Four protons and four neutrons in the 0f7/2 shell with a schematic force: bounds on the lowest I = 0, T = 0 level

Four protons and four neutrons occupy one j = 7/2 orbit, a finite basis of 16 states. In MeV,
H = 2 n₀ − 2 n₁ − 2 n₂ − 3 n₃ − n₅ + 2 n₆ + 3 n₇,
where n_J counts the pairs of angular momentum J = 0, …, 7 (isospin 1 for even J, 0 for odd). Bound E, the lowest of the six levels with total spin I = 0 and isospin T = 0.

Bounds are rounded outwards (lower ones down, upper ones up), and the certificate's collected terms down. Gaps and percentages come from the printed numbers.

⟨H⟩ depends only on the mean n_J ≥ 0, so minimizing it under any conditions that every state obeys bounds E from below. There are 8·7/2 = 28 pairs, so E ≥ 28·(−3) = −84. Written as a sum over pairs, T² fixes Y = n₀ + n₂ + n₄ + n₆ at T(T + 1)/2 + 3·8·6/8 = 18. Likewise I² fixes X = 2 n₁ + 6 n₂ + 12 n₃ + 20 n₄ + 30 n₅ + 42 n₆ + 56 n₇ at I(I + 1) + 8·6·j(j + 1) = 756. These sum rules give −7.34, at n₂ = 25/3, n₅ = 10 and n₆ = 29/3.

The square of the rank-k multipole operator (k = 2, …, 7) can't be negative. Recoupled into pairs, it is G_k = 8 + 2 Σ R_k(J) n_J ≥ 0, with R_k(J) = −8(−1)^J{7/2 7/2 J; 7/2 7/2 k} (a 6j symbol). The isovector one (k ≥ 1) is G′_k = 24 + 2 (Σ_(J even) − 3 Σ_(J odd)) R_k(J) n_J ≥ 0. The SO(5) quasi-spin Casimir gives n₀ = [(8 − v)(14 − v)/4 + t(t + 1)]/8 at seniority v and reduced isospin t. State counting allows (v, t) = (0, 0), (4, 0), (6, 1) and (8, 0), with n₀ = 7/2, 5/4, 3/4 and 0, so n₀ ≤ 7/2.

Of these 14 inequalities the minimum violates three. Each step imposes the violated one that raises the bound most. Bounds come from the unrounded minima.
1. G₂ = 8 + (210 n₀ + 170 n₁ + 98 n₂ + 10 n₃ − 70 n₄ − 110 n₅ − 70 n₆ + 98 n₇)/105 is −8/7 there. Imposing G₂ ≥ 0 gains nothing, but moves the minimum to n₂ = 20/3, n₃ = 10/3, n₅ = 20/3 and n₆ = 34/3.
2. G₄ = 8 + (1386 n₀ + 506 n₁ − 462 n₂ − 606 n₃ + 154 n₄ + 618 n₅ − 462 n₆ + 98 n₇)/693 is −32/33 there. Imposing G₄ ≥ 0 gives E ≥ −7.27, at n₂ = 7, n₃ = 91/33, n₅ = 280/39, n₆ = 11 and n₇ ≈ 0.0629. In its place, G₃ (which was −1.8) would give no gain.
3. G₃ = 8 − (462 n₀ + 286 n₁ + 22 n₂ − 186 n₃ − 202 n₄ + 6 n₅ + 238 n₆ − 98 n₇)/231 is −1.94 there. Imposing G₃ ≥ 0 gives E ≥ −6.46, at n₂ = 19/3, n₃ = 35/11, n₄ = 12/11, n₅ = 84/13, n₆ = 349/33 and n₇ ≈ 0.357.
Now all 14 hold. For a certificate, subtract the conditions with rounded multipliers, collect terms, and give all 28 pairs the lowest coefficient:
H ≥ H − 0.2357 G₂ − 0.13187 G₄ − 0.41827 G₃ − 1.9464 (Y − 18) − 0.13245 (X − 756)
≥ 128.8806 + 0.1550 n₀ − 2.2250 n₁ − 4.8334 n₂ − 4.8334 n₃ − 4.8334 n₄ − 4.8334 n₅ − 4.8334 n₆ − 4.8333 n₇
≥ 128.8806 − 28·4.8334 ≥ −6.46.
Leaving out one group at a time, the linear program falls to −7.27 without the odd-rank G_k and to −6.95 without the even-rank G_k, and can spare seniority or the G′_k.

Trial states in this sector bound E from above. The one of seniority 0, with n_J ≈ 3.50, 0.83, 2.69, 1.94, 4.83, 3.06, 6.98, 4.17, gives E ≤ 17.54. One of greatest G₂, with n_J ≈ 2.67, 1.38, 4.22, 1.78, 4.48, 1.69, 6.62, 5.14, gives E ≤ 15.77. The best I = 0, T = 0 vector in 390 determinants (0.1 s), with n_J ≈ 0.11, 0.95, 3.27, 3.24, 7.79, 2.78, 6.83, 3.03, gives E ≤ 2.03. The best vector's excess of 8.49 MeV over −6.46 comes from the certificate's terms (multiplier times value in the unrounded state), led by 0.41827·9.87 for G₃ (49%), 2.6084·0.955 for n₁ (29%), 0.2357·3.29 for G₂ (9%), 4.9884·0.111 for n₀ (7%) and 0.13187·3.99 for G₄ (6%).

For O of the form a†a†a† (T1) or a†a†a (T2), the three-body terms of O†O + OO† ≥ 0 cancel, which leaves 37 matrix conditions on the n_J, of size ≤ 8. Step 3 violates 23, above all T2 at rank 1/2 and isospin 1/2. That one implies −89 n₀ − 34 n₁ − 6 n₂ + 47 n₃ + 130 n₄ + 28 n₅ − 80 n₆ + 41 n₇ ≥ 0, where step 3 has −397, and this cut alone gives −4.78. With all 37, a minimum (uncertified) has n_J ≈ 0.08, 0.57, 6.51, 2.10, 3.15, 4.99, 8.26, 2.34.
conditions | E ≥ | gap | time
sum rules | −7.34 | 82% | <1 ms
linear program | −6.46 | 74% | 2 ms
+ T1 | −2.41 | 39% | 40 ms
+ T2 | −1.75 | 33% | 70 ms
Gaps to the upper bound are shares of the 11.49 MeV of binding below 13.52, the mean energy of all T = 0 states. So −1.75 ≤ E ≤ 2.03 MeV, with the lower bound from the T2 row, whose own certificate isn't printed.

Nearby spins have these numbers of levels, two lower bounds and upper bound.
I | levels | linear program | + T1, T2 | E ≤
0 | 6 | −6.46 | −1.75 | 2.03
1 | 3 | −6.19 | −1.53 | 1.04
2 | 13 | −5.66 | −1.10 | 0.17
3 | 9 | −4.87 | −0.43 | 2.38
4 | 18 | −3.81 | 0.51 | 2.08
5 | 12 | −2.48 | 1.70 | 4.23
6 | 17 | −0.89 | 3.17 | 3.98
7 | 11 | 0.96 | 4.91 | 6.95
The lowest T = 0 level lies at or below 0.17. Run on all 16 possible spins, listed or not, the linear program leaves I ≤ 6 for it, the least bound among the rest being 0.96 at I = 7. Adding T1 and T2 leaves I ≤ 3, the least bound among the rest being 0.51 at I = 4.